A particle in a polyiamond of 31 triangles

·· ·· ·· ▲A ·· ▲B ▼C ▲D ·· ·· ··
·· ·· ▲E ▼F ▲G ▼H ▲I ▼J ▲K ▼L ▲M
▼N ▲O ▼P ▲Q ▼R ▲S ▼T ▲U ▼V ·· ··
·· ▼W ▲X ▼Y ▲Z ▼a ▲b ▼c ▲d ▼e ··

These equilateral triangles of side 1 are joined along their common edges. Bound the lowest eigenvalue λ₁ of the continuum −∇² with hard walls. How fast do the bounds converge?

Bounds are rounded outwards (lower ones down, upper ones up), and the tabulated levels μ are rounded down. Gaps and errors come from the printed numbers.

The area is 31√3/4, so Faber–Krahn gives λ₁ ≥ 1.353. Along the three lattice directions, chord lengths ℓ are at most (5, 4, 4) in G, H, I, R, S, T and a; (5, 4, 3) in F, J, Q, U, Y, Z, b and c; (5, 3, 3) in E, K, P and V. Each chord costs at least π²/ℓ², |∇ψ|² is 2/3 of the three squared derivatives' sum, and no triangle, listed or not, has a smaller Σ1/ℓ² than the first, so λ₁ ≥ (2π²/3)(1/25 + 1/16 + 1/16) ≥ 1.085.

Crouzeix–Raviart functions are linear on each triangle and match only at edge midpoints. Their lowest level μ obeys μu = 16u − 4s, where s sums u over the other edges of an edge's two triangles. By Collatz–Wielandt, the largest s/u for any positive u on the 37 inner edges bounds μ from below:

edge | u | s | s/u ≤
AF | 28 | 36 + 64 = 100 | 3.572
BC | 18 | 48 + 15 = 63 | 3.500
BH | 48 | 18 + 77 + 77 = 172 | 3.584
CD | 15 | 18 + 35 = 53 | 3.534
DJ | 35 | 15 + 67 + 44 = 126 | 3.600
EF | 36 | 28 + 37 + 64 = 129 | 3.584
EP | 37 | 36 + 36 + 60 = 132 | 3.568
FG | 64 | 28 + 36 + 77 + 88 = 229 | 3.579
GH | 77 | 48 + 64 + 88 + 77 = 277 | 3.598
GR | 88 | 64 + 77 + 83 + 93 = 317 | 3.603
HI | 77 | 48 + 77 + 67 + 86 = 278 | 3.611
IJ | 67 | 35 + 77 + 86 + 44 = 242 | 3.612
IT | 86 | 77 + 67 + 91 + 75 = 310 | 3.605
JK | 44 | 35 + 67 + 23 + 31 = 156 | 3.546
KL | 23 | 44 + 31 + 7 = 82 | 3.566
KV | 31 | 44 + 23 + 43 = 110 | 3.549
LM | 7 | 23 | 3.286
NO | 15 | 36 + 18 = 54 | 3.600
OP | 36 | 37 + 15 + 18 + 60 = 130 | 3.612
OW | 18 | 15 + 36 + 14 = 65 | 3.612
PQ | 60 | 37 + 36 + 83 + 58 = 214 | 3.567
QR | 83 | 88 + 60 + 58 + 93 = 299 | 3.603
QY | 58 | 60 + 83 + 30 + 36 = 209 | 3.604
RS | 93 | 88 + 83 + 91 + 74 = 336 | 3.613
ST | 91 | 86 + 93 + 74 + 75 = 328 | 3.605
Sa | 74 | 93 + 91 + 42 + 41 = 267 | 3.609
TU | 75 | 86 + 91 + 43 + 49 = 269 | 3.587
UV | 43 | 31 + 75 + 49 = 155 | 3.605
Uc | 49 | 75 + 43 + 32 + 25 = 175 | 3.572
WX | 14 | 18 + 30 = 48 | 3.429
XY | 30 | 58 + 14 + 36 = 108 | 3.600
YZ | 36 | 58 + 30 + 42 = 130 | 3.612
Za | 42 | 74 + 36 + 41 = 151 | 3.596
ab | 41 | 74 + 42 + 32 = 148 | 3.610
bc | 32 | 49 + 41 + 25 = 115 | 3.594
cd | 25 | 49 + 32 + 7 = 88 | 3.520
de | 7 | 25 | 3.572

So μ ≥ 16 − 4×112/31 = 48/31, from RS. Liu's bound 1/λ₁ ≤ 1/μ + (0.1893h)² allows for what such functions miss on triangles of side h. With h = 1 it gives λ₁ ≥ 1.466. From above, take a continuous piecewise linear ψ with these values on the lattice with h = 1/2, where dots lie on the wall:

                 ·       ·   ·   ·
               ·   ·   ·   4   4   ·
             ·   3   ·   8   9   6   ·   ·   ·
           ·   6  10  13  15  13   8   3   0   ·
 ·   ·   ·   7  13  18  19  18  13   6   ·   ·   ·
   ·   2   6  12  17  20  19  15   8   ·
     ·   4   9  13  16  16  14   9   ·   ·   ·
       ·   4   6   8   9   9   7   3   1   ·
         ·   ·   ·   ·   ·   ·   ·   ·   ·

With Σψ² = 5341 and Σψψ′ = 14181 over neighbouring pairs, λ₁ ≤ 32(16023 − 14181)/(16023 + 14181) ≤ 1.952. On finer meshes, the same two methods give:

h | edges | μ | lower | upper | gap/upper | time
1/2 | 167 | 1.7359 | 1.7093 | 1.9405 | 12% | 9 ms
1/4 | 706 | 1.78494 | 1.77783 | 1.85945 | 4.4% | 20 ms
1/8 | 2900 | 1.804299 | 1.80247 | 1.83291 | 1.7% | 50 ms
1/16 | 11752 | 1.81204 | 1.81158 | 1.82346 | 0.65% | 0.6 s (also bounding λ₂ to λ₅)

Given λ₂ ≥ 3.61 from the last mesh, Lehmann–Goerisch with 2525 quartic functions narrows this to 1.817440 ≤ λ₁ ≤ 1.817492.

Against λ₁ ≈ 1.81747, halving h divides the lower bound's error by 2.73, 2.64 and 2.55 in turn, and the upper bound's by 2.93, 2.72 and 2.58. The widest corners are 300°, where ψ grows as r^(3/5), so the factor should tend to 2^(6/5) = 2.30 rather than 4.